A conformal image of the disc, of degree 6

The region is the image of |z| < 1 under f = z + z²/2 + z³/3 + z⁴/4 + 3z⁵/20 + z⁶/24. Bound the lowest eigenvalue λ of the continuum −∇² with a hard wall.

Bounds are rounded outwards (lower ones down, upper ones up). Gaps and percentages come from the printed bounds.

Here f′ = 1 + z + z² + z³ + 3z⁴/4 + z⁵/4. As (1 − z)f′ = 1 − z⁴/4 − z⁵/2 − z⁶/4 has a positive real part, f is close-to-convex and so one-to-one (Kaplan). Pulled back to the disc, with z = r exp(iθ), the problem is −∇²ψ = λ|f′|²ψ. The area is π(1 + 1/2 + 1/3 + 1/4 + 9/80 + 1/96) ≤ 2.20625π, so with j = 2.4048255…, Faber–Krahn gives λ ≥ j²/2.20625 ≥ 2.621. The trial state 1 − r² gives λ ≤ 1/(1/6 + 1/24 + 1/60 + 1/120 + 3/1120 + 1/5376) ≤ 4.234. The torsion function solves −∇²w₁ = |f′|² term by term:

source | term of w₁ | ∫source×w₁/π
1 | (1 − r²)/4 | 689/3360
r² | (1 − r⁴)/16 | 0.07301
r⁴ | (1 − r⁶)/36 | 0.03804
r⁶ | (1 − r⁸)/64 | 0.02348
9r⁸/16 | 9(1 − r¹⁰)/1600 | 0.00899
r¹⁰/16 | (1 − r¹²)/2304 | 0.00073
2r × cos θ | (r − r³)/4 × cos θ | 369/4480
2r³ × cos θ | (r − r⁵)/12 × cos θ | 0.04311
2r⁵ × cos θ | (r − r⁷)/24 × cos θ | 0.02669
3r⁷/2 × cos θ | 3(r − r⁹)/160 × cos θ | 0.01365
3r⁹/8 × cos θ | (r − r¹¹)/320 × cos θ | 0.00248
2r² × cos 2θ | (r² − r⁴)/6 × cos 2θ | 23/840
2r⁴ × cos 2θ | (r² − r⁶)/16 × cos 2θ | 0.01687
3r⁶/2 × cos 2θ | (r² − r⁸)/40 × cos 2θ | 0.00860
r⁸/2 × cos 2θ | (r² − r¹⁰)/192 × cos 2θ | 0.00208
2r³ × cos 3θ | (r³ − r⁵)/8 × cos 3θ | 17/1680
3r⁵/2 × cos 3θ | 3(r³ − r⁷)/80 × cos 3θ | 0.00512
r⁷/2 × cos 3θ | (r³ − r⁹)/144 × cos 3θ | 0.00123
3r⁴/2 × cos 4θ | 3(r⁴ − r⁶)/40 × cos 4θ | 13/5600
r⁶/2 × cos 4θ | (r⁴ − r⁸)/96 × cos 4θ | 0.00055
r⁵/2 × cos 5θ | (r⁵ − r⁷)/48 × cos 5θ | 1/8064

The last column adds up to m₁ ≤ 0.59201. The disc with the same torsional rigidity πm₁ has a lower level (Kohler-Jobin), so λ ≥ j²/√(8m₁) ≥ 2.6574. Iterate −∇²wₙ₊₁ = |f′|²wₙ exactly, with mₙ = ∫|f′|²wₙ/π and m₀ = area/π. Then wₙ has the energy m₂ₙ₋₁/m₂ₙ, an upper bound, and the variance m₂ₙ₋₂/m₂ₙ − (m₂ₙ₋₁/m₂ₙ)². From below, Payne–Rayner's (∫ψ)² ≥ (4π/λ)∫ψ² gives λ²ⁿ⁺¹ ≥ 4/m₂ₙ, and Temple can use λ₂ ≥ 5.24, twice Faber–Krahn's bound (Krahn–Szegő).

n | m₂ₙ₋₁ | m₂ₙ | variance | Payne–Rayner | Temple | upper | Temple's gap/upper | time so far
1 | 0.5920020 | 0.2131146 | 2.636 | 2.6575 | 1.707 | 2.778 | 39% | 3 ms
2 | 0.07921043 | 0.02959517 | 0.038 | 2.6678 | 2.661 | 2.6765 | 0.58% | 20 ms
3 | 0.01106810 | 0.004140035 | 0.0013 | 2.6695 | 2.67292 | 2.673432 | 0.019% | 70 ms

The best mixtures of the first two, three and four iterates put λ in [2.6668, 2.6739], [2.673298, 2.673317] and [2.673315, 2.673316]. Against the last upper bound, Faber–Krahn is 2.0% too low, and Kohler-Jobin 0.60%.